Dicke model of 4 + 5 + 1 qubits

Qubits with Pauli matrices X, Y, Z form groups of N = 4, 5 and 1, and Σₛ sums over group s. They couple to an untruncated mode through q = a + a† and yₛ = ΣₛXᵢ/√Nₛ. In units of a's quantum,
H = a†a + 0.125Σ₁Zᵢ + 0.5Σ₂Zᵢ + 0.75Σ₃Zᵢ + 0.5qy₁ + 0.25qy₂ + 0.2qy₃.
Enclose the ground energy E over all spin sectors, and ⟨q²⟩.

Bounds are rounded outwards (lower ones down, upper ones up), and product states' energies are rounded up. Gaps come from the printed numbers.

With |A|² = A†A, a†a = |a − a†|²/4 + q²/4 − 1/2, so the commuting coordinates x = (q, y₁, y₂, y₃) have the potential xᵀKx/4, with K = [1, 1, 0.5, 0.4; 1, 0, 0, 0; 0.5, 0, 0, 0; 0.4, 0, 0, 0]. The qubits' splittings are Δ = 0.25, 1, 1.5. If each group were an oscillator (Holstein–Primakoff), the squared frequencies would be the eigenvalues of diag(1, 0.25, 1, 1.5)(K + diag(0, 0.25, 1, 1.5)), so z⁴ − 4.3125z³ + 5.025625z² − 0.948125z − 0.47203125 = 0 and z ≈ −0.213, 0.626, 1.44, 2.45. A negative root means that ⟨X⟩ = 0 is unstable at large N, so there is no estimate. A product state with ⟨X⟩ = 0.984, 0.531, 0.599, and each mode in its best Gaussian state, gives E ≤ −4.7698. Ritz's method on 780 permutation-symmetric states about ⟨X⟩ = 0 gives E ≤ −4.8068, a gain of C ≈ 0.0370.

From below, subtract |A|²/4 for one operator A on each mode and each qubit, as if the ground state were a Gaussian in x.
For a: A = (a − a†) + 0.956q + 1.128y₁ + 0.284y₂ + 0.187y₃. Its commutator leaves (0.956 − 1)/2 = −0.022.
For a qubit of group 1: A = −icY + 1.191(X − y₁/√4) + (0.086q + 0.164y₁ − 0.029y₂ − 0.013y₃)/√4. Its own X has the weight 1.191 + (0.164 − 1.191)/4 = 0.93425, so c = 0.25/0.93425 ≈ 0.26759 makes the commutator supply 0.125Z. In the sum over the group, Σ(X − y/√N)² = N − y² and its cross terms cancel, so the group costs 4(c² + 1.191²)/4 ≤ 1.4901.
For a qubit of group 2: A = −icY + 1.093(X − y₂/√5) + (0.222q − 0.302y₁ + 1.053y₂ − 0.02y₃)/√5. Its own X has the weight 1.093 + (1.053 − 1.093)/5 = 1.085, so c = 1/1.085 ≈ 0.92166, and the cost is 5(c² + 1.093²)/4 ≤ 2.5552.
For the single qubit: A = −icY + 0.165q − 0.157y₁ − 0.023y₂ + 1.366y₃, with c = 1.5/1.366. Adding 1.38²(y₃² − 1)/4 = 0 makes its cost (c² + 1.38²)/4 ≤ 0.7776.
Let W's rows be the linear forms in x that end each A. What is left of K is
K + diag(0, 1.191², 1.093², 1.38²) − WᵀW = [0.002159, 0.000477, 0.001019, 0.001396; 0.000477, 0.003348, −0.001201, −0.000382; 0.001019, −0.001201, 0.003814, −0.001007; 0.001396, −0.000382, −0.001007, 0.002906].
That is positive semidefinite, with the nonzero pivots 0.0022, 0.0032, 0.0027, 4.2e-4, so E ≥ −0.022 − 1.4901 − 2.5552 − 0.7776 = −4.8449.

With more digits, and with parts of W left out:
restriction | lower bound | gap/C | time
no x in the mode's A (adiabatic) | −5.270 | 13 | 10 ms
W diagonal | −6.025 | 33 | 10 ms
no q in the qubits' A | −4.881 | 2.0 | 10 ms
no y in the mode's A | −5.239 | 12 | 10 ms
no restriction | −4.8403 | 0.91 | 10 ms

Re-optimized squares give H + 0.05q² ≥ −4.4875 and H − 0.05q² ≥ −5.4113. Subtracting E ≤ −4.8068 and dividing shows 6.386 ≤ ⟨q²⟩ ≤ 12.09 in the ground state, where a's vacuum has 1.

With one thing changed, and C taken afresh in each row:
change | product state's ⟨X⟩ | its energy | oscillator estimate | E | gap/C
mode–qubit couplings × 0.25 | 0, 0, 0 | −3.750000 | −3.766808 | [−3.766509, −3.766483] | 0.0016
× 0.5 | 0.412, 0.051, 0.06 | −3.7521 | unstable | [−3.8371, −3.8346] | 0.030
× 0.75 | 0.933, 0.279, 0.327 | −4.038 | unstable | [−4.122, −4.092] | 0.56
× 1.5 | 0.998, 0.857, 0.893 | −7.825 | unstable | [−7.880, −7.844] | 1.9
× 2 | 0.999, 0.951, 0.965 | −12.8755 | unstable | [−12.9139, −12.8838] | 3.6
each N × 4 | 0.984, 0.531, 0.599 | −19.079 | unstable | [−19.143, −19.115] | 0.78
each N × 20 | 0.984, 0.531, 0.599 | −95.397 | unstable | [−95.460, −95.432] | 0.80